Ground-state energy in 11 dimensions of matter with the exponential repulsion exp(−10r)

Identical classical particles lie in 11 dimensions at mean density 1, with the pair energy v(r) = exp(−10r). Bound e₀, the infimum of the energy per particle e over all periodic configurations, with any cell and any number of particles in it.

Bounds are rounded outwards (lower ones down, upper ones up). Gaps come from the printed bounds.

The potential is a mixture of Gaussians, v = ∫ exp(−τr²) dμ with dμ = 5 exp(−25/τ) dτ/√(πτ³). Each is positive and has a positive transform, so it contributes at least the larger of 0 and [(π/τ)^(11/2) − 1]/2. So split v at τ = π into the narrow part s and the wide part w, with ŵ(k) = ∫₀^π (π/τ)^(11/2) exp(−π²k²/τ) dμ. Poisson summation gives
e = b + ½ Σ n s(r) + ½ Σ m ŵ(k),
where n is the mean number of partners at distance r, m ≥ 0 is the Bragg intensity at |k| > 0 (1 for each reciprocal vector of a lattice), and transforms use exp(−2πik·x). Both sums are nonnegative, as in Onsager's argument, so e₀ ≥ b = [ŵ(0) − w(0)]/2 ≈ (0.0001467577 − 0.0000662343)/2, which rounds down to 0.000040261.

The lowest six of 10 crystals, with both sums taken over all shells and their tails bounded:
crystal | first two r (n) | ½ Σ n s | first two k (m) | ½ Σ m ŵ | e, at most
A₁₁⁺⁴ | 1.433 (132), 1.52 (440) | 0.0000567 | 1.396 (132), 1.612 (990) | 0.0000157 | 0.0001127
A₁₁⁺³ | 1.396 (132), 1.612 (990) | 0.0000589 | 1.433 (132), 1.52 (440) | 0.0000156 | 0.0001148
D₁₁⁺ | 1.414 (220), 1.658 (1024) | 0.0000628 | 1.414 (220), 1.658 (1024) | 0.0000164 | 0.0001195
A₁₁⁺⁶ | 1.357 (132), 1.487 (132) | 0.000077572 | 1.345 (132), 1.648 (924) | 0.000018766 | 0.0001366
A₁₁⁺² | 1.345 (132), 1.648 (924) | 0.0000796 | 1.357 (132), 1.487 (132) | 0.0000187 | 0.0001386
D₁₁ | 1.328 (220), 1.878 (5302) | 0.0001360 | 1.065 (22), 1.506 (220) | 0.0000324 | 0.0002087

The sums can't both be small. For any radial Schwartz function g, Σ n g(r) − Σ m ĝ(k) = ĝ(0) − g(0), so g ≤ s and ĝ ≥ −ŵ give Cohn and Kumar's bound e₀ ≥ b + [ĝ(0) − g(0)]/2. One shell, the same in r and k, satisfies this identity for every cubic in x = πr² times e⁻ˣ if 8x² − 90x + 195 = 0 and n = m = eˣ/((4/11)x − 1). The larger root is x = 8.320, so r = 1.6274 and n = 2028. A cubic can thus gain at most (2028/2)(3.556×10⁻⁸ + 1.165×10⁻⁸), which rounds up to 4.79×10⁻⁵. With x = πr² and y = πk², the transform takes x, x², x³ times e⁻ˣ to 5.5 − y, 35.75 − 13y + y², 268.125 − 146.25y + 22.5y² − y³ times e⁻ʸ. So
g = (2.23×10⁻⁵ + (5.75×10⁻⁶)x + (7.97×10⁻⁶)x² − (8.29×10⁻⁷)x³) e⁻ˣ has
ĝ = (0.000116576875 + (1.188125×10⁻⁵)y − (1.06825×10⁻⁵)y² + (8.29×10⁻⁷)y³) e⁻ʸ.
Interval arithmetic proves both inequalities for this pair, which gains 4.71384375×10⁻⁵: e₀ ≥ 0.000087.

Optimized polynomials, verified in the same way. Gaps are relative to the upper bound. The shells (uncertified) are the first with a weight over 0.001 in the relaxed optimum, the cheapest n, m ≥ 0 that obey Poisson's formula to that degree. No configuration need have them.
degree | r (n) | k (m) | lower bound | gap | seconds
3 | 1.627 (2028) | 1.627 (2028) | 0.0000881 | 22% | 0.05
7 | 1.567 (1186), 2.191 (3.42×10⁴) | 1.567 (1186), 2.191 (3.42×10⁴) | 0.0000982 | 13% | 0.06
11 | 1.552 (1038), 2.12 (2.03×10⁴) | 1.552 (1038), 2.119 (2.03×10⁴) | 0.0001006 | 11% | 0.07
19 | 1.548 (991), 2.093 (1.65×10⁴) | 1.548 (991), 2.093 (1.65×10⁴) | 0.0001014 | 10% | 0.09
31 | 1.547 (986), 2.089 (1.60×10⁴) | 1.547 (986), 2.089 (1.60×10⁴) | 0.0001014 | 10% | 0.1
So 0.0001014 ≤ e₀ ≤ 0.0001127.

On the A₁₁⁺⁴ crystal, the slack n (s − g)/2 or m (ŵ + ĝ)/2 of the last g is shared as 27.6% at r = 1.433, 2.3% at r = 1.52, 18.3% at r = 1.755, 36.2% at k = 1.396, 7.6% at k = 1.612, 3.5% at k = 1.974 and 4.5% farther out.